Energy bounds for the spin-½ Heisenberg chain with silver-mean bonds

An infinite chain has spins Sₙ of length ½ (ħ = 1). A bond of type A adds Sₙ·Sₙ₊₁ to H, and one of type B adds 0.5 Sₙ·Sₙ₊₁. The letters are those of the infinite word that A → AAB, B → A generates. Bound the ground-state energy per site, e.

Bounds are rounded outwards (lower ones down, upper ones up). Gaps come from the printed bounds.

The word begins AABAABAAABAABAAABAABAABA. The letter counts transform by [[2, 1], [1, 0]], with leading eigenvalue 1 + √2, so A and B have frequencies √2/2 and (2 − √2)/2. Counting longer words in the substituted ones gives theirs likewise. Share each term equally among the windows of three spins that hold it. H is the sum of the windows' operators, so e is at least the mean of their lowest levels.

bonds | frequency | operator | lowest level
AA | −1 + √2 | 0.5 S₁·S₂ + 0.5 S₂·S₃ | −0.5
AB | (2 − √2)/2 | 0.5 S₁·S₂ + 0.25 S₂·S₃ | −(3 + 2√3)/16 ≈ −0.4040
BA | (2 − √2)/2 | 0.25 S₁·S₂ + 0.5 S₂·S₃ | −(3 + 2√3)/16 ≈ −0.4040

So e ≥ −0.4438.

On four spins equal shares give −0.4656. Shares may depend on the word, if they still add up along the chain. These optimized and rounded ones do better:

bonds | frequency | operator | lowest level
AAA | (−4 + 3√2)/2 | 0.3 S₁·S₂ + 0.4 S₂·S₃ + 0.3 S₃·S₄ | −(5 + 2√7)/20 ≈ −0.5146
AAB | (2 − √2)/2 | 0.3 S₁·S₂ + 0.5 S₂·S₃ + 0.1 S₃·S₄ | −(9 + 2√21)/40 ≈ −0.4541
ABA | (2 − √2)/2 | 0.2 S₁·S₂ + 0.3 S₂·S₃ + 0.2 S₃·S₄ | −(7 + 2√13)/40 ≈ −0.3553
BAA | (2 − √2)/2 | 0.1 S₁·S₂ + 0.5 S₂·S₃ + 0.3 S₃·S₄ | −(9 + 2√21)/40 ≈ −0.4541

So e ≥ −0.4326.

On five spins equal shares give −0.4248. These optimized and rounded ones do better:

bonds | frequency | operator | lowest level
AAAB | (−4 + 3√2)/2 | 0.25 S₁·S₂ + 0.5 S₂·S₃ + 0.75 S₃·S₄ + 0.25 S₄·S₅ | −0.8388
AABA | (2 − √2)/2 | 0 | 0
ABAA | (2 − √2)/2 | 0 | 0
BAAA | (−4 + 3√2)/2 | 0.25 S₁·S₂ + 0.75 S₂·S₃ + 0.5 S₃·S₄ + 0.25 S₄·S₅ | −0.8388
BAAB | 3 − 2√2 | 0.25 S₁·S₂ + S₂·S₃ + S₃·S₄ + 0.25 S₄·S₅ | −(5 + 2√5)/8 ≈ −1.1840

So e ≥ −0.4067.

From above, cut the chain into blocks in symmetrized ground states, so that cut bonds average to zero. For example, open blocks have ground energies −0.750 for A, −0.375 for B, −1.616 for AAA, −1.286 for AAB and −1.526 for ABA. Optimized cuts give e ≤ −0.329 for blocks of up to 2 spins, −0.369 for 4, −0.378 for 6, −0.381 for 8, −0.384 for 10, −0.385 for 12 and −0.3868 for 14. With up to six, the main blocks are AAA (48.5% of the spins), AABAA (30.2%) and AA (21.3%). After 8 substitutions A and B become blocks of 1393 and 577 spins that tile the chain with the frequencies of A and B. On them, matrix-product states of bond dimension 16 have energies of at most −543.5108 and −225.2370, so the mean energy over the mean length gives e ≤ −0.3902.

In the optimized lower bounds below, each window may pass to the next any operator on their common spins, which can beat the shares printed above. A gap is the distance to −0.3902, as a fraction of |e| ≈ 0.3902.

spins | words | equal shares | gap | optimized | gap | time
3 | 3 | −0.4438 | 14% | −0.4438 | 14% | 0.08 s
4 | 4 | −0.4656 | 19% | −0.4323 | 11% | 0.1 s
5 | 5 | −0.4248 | 8.9% | −0.4067 | 4.2% | 0.2 s
6 | 6 | −0.434 | 11% | −0.4067 | 4.2% | 0.5 s
7 | 7 | −0.417 | 6.9% | −0.3999 | 2.5% | 0.8 s
8 | 8 | −0.421 | 7.9% | −0.3967 | 1.7% | 3 s

Hence −0.3967 ≤ e ≤ −0.3902. The lower bound comes from the optimized windows of eight spins in this table, by a separate certificate that is not printed.